Ground-state energy of a 1:1:1 mixture of vortices with Z = 2, 3 and 4 in 2 dimensions

Classical vortices of the species P, Q and R, with charges Z = 2, 3 and 4, fill a plane in the proportions 1:1:1. The pair energy is −Z_i Z_j ln r. A rigid background of charge density −1 neutralizes them, so a formula unit takes the area 9. Bound E₀, the infimum of the energy per formula unit PQR over all periodic arrangements, with any cell.

Bounds are rounded outwards (lower ones down, upper ones up). Gaps and other differences come from the printed bounds.

Spread each charge over a disc of radius a. That can only lower the repulsions, and the smeared system's field energy is nonnegative. Undoing the self-energy and the change in the background's attraction leaves (Z²/2)(ln a − 1/4) − πZa²/4 per particle (Onsager, Lieb and Narnhofer). With one radius for all, the best area is ΣZ²/ΣZ = 29/9, so a = 1.013 and E₀ ≥ −10.692 (bounds use the unrounded a). It's better to let each cover just the background that it neutralizes, which gives Z²(½ ln a − 3/8):
species | a | bound per particle | number
P | 0.79788 | −1.951583 | 1
Q | 0.97721 | −3.478765 | 1
R | 1.1284 | −5.033743 | 1
The sum is E₀ ≥ −10.4641.

Neutral crystals can coexist as thick slabs, and their energies add. The table gives Ewald energies per particle. It has the pure crystals and the best compounds tried (overall or for this composition), whose free parameters are tuned within a range.
formula | structure type | if unmixed | change | value, at most
P | triangular | – | – | −1.9490876
Q | triangular | – | – | −3.4731507
R | triangular | – | – | −5.0237619
PQR | three-sublattice | −3.4820001 | 0.026 | −3.4557681
QR₂ | centred honeycomb | −4.5068915 | 0.010 | −4.4968678
QR₂ | double rows (b/a = 4.93) | −4.5068915 | 0.013 | −4.4937318
Q₂R | centred honeycomb | −3.9900211 | 0.0065 | −3.9835247
P₄R | squares in squares | −2.5640225 | 0.0062 | −2.5578001
The lowest combination with the right composition is P + Q + R, with E ≤ −10.44600. This state is 0.01810 above the better smearing bound. Overlaps account (from unrounded values) for 1.7% (P–P), 3.9% (Q–Q) and 6.9% (R–R), and field energy for the rest.

More generally, replace each pair energy by a smooth h_ij(r) that is no larger. If the matrix of Fourier transforms ĥ_ij(k) is positive semidefinite, the sum of h over all pairs and self-pairs is a sum of squares over k, so keeping k = 0 alone gives E₀ ≥ [Σ n_i n_j ∫(h_ij − v_ij)/9 − Σ n_i h_ii(0)]/2, where n = 1, 1, 1 and v_ij is the true pair energy. A semidefinite program takes h_ij as a Gaussian-smoothed pair energy plus a polynomial in r² times a Gaussian, and interval arithmetic verifies it. Its dual is the relaxed optimum, a set of neighbour shells (uncertified, and counted only above 0.02 neighbours) that no crystal need have. The uniform discs aren't among these functions, which is why a low degree can do worse. The table has the nearest shell of the pairs with R. Gaps are relative to ΣZ² = 29, the coupling of a formula unit.
method | R around P | R around Q | R around R | lower bound | gap | seconds (per Gaussian width)
one radius | – | – | – | −10.692 | 0.85% | –
own radii | – | – | – | −10.4641 | 0.062% | –
degree 3 | – | 2.27 at 2.03 | 4.27 at 2.18 | −10.4912 | 0.16% | 0.3
degree 7 | 1.96 at 1.84 | 1.62 at 2.01 | 3.03 at 2.16 | −10.45072 | 0.016% | 0.5
degree 15 | 2.56 at 1.84 | 2.1 at 2.01 | 2.05 at 2.16 | −10.44821 | 0.0076% | 1.2
degree 25 | 2.6 at 1.84 | 2.26 at 2.01 | 1.86 at 2.16 | −10.44811 | 0.0073% | 2.8
So −10.44811 ≤ E₀ ≤ −10.44600. For comparison, P has 6 P around P at 1.52; Q has 6 Q around Q at 1.86; R has 6 R around R at 2.15.

Do the species mix? For one species with Z = 1 at density 1, the same method proves an energy ε of at least −0.6605588 per particle. By scaling, a fully separated state, whatever its crystals, has E ≥ Σ n Z²(ε + ¼ ln Z) ≥ −10.44601, and the pure crystals above give E ≤ −10.44600. No trial state here is below −10.44601, so the bounds only show that mixing saves at most 0.00211 per formula unit.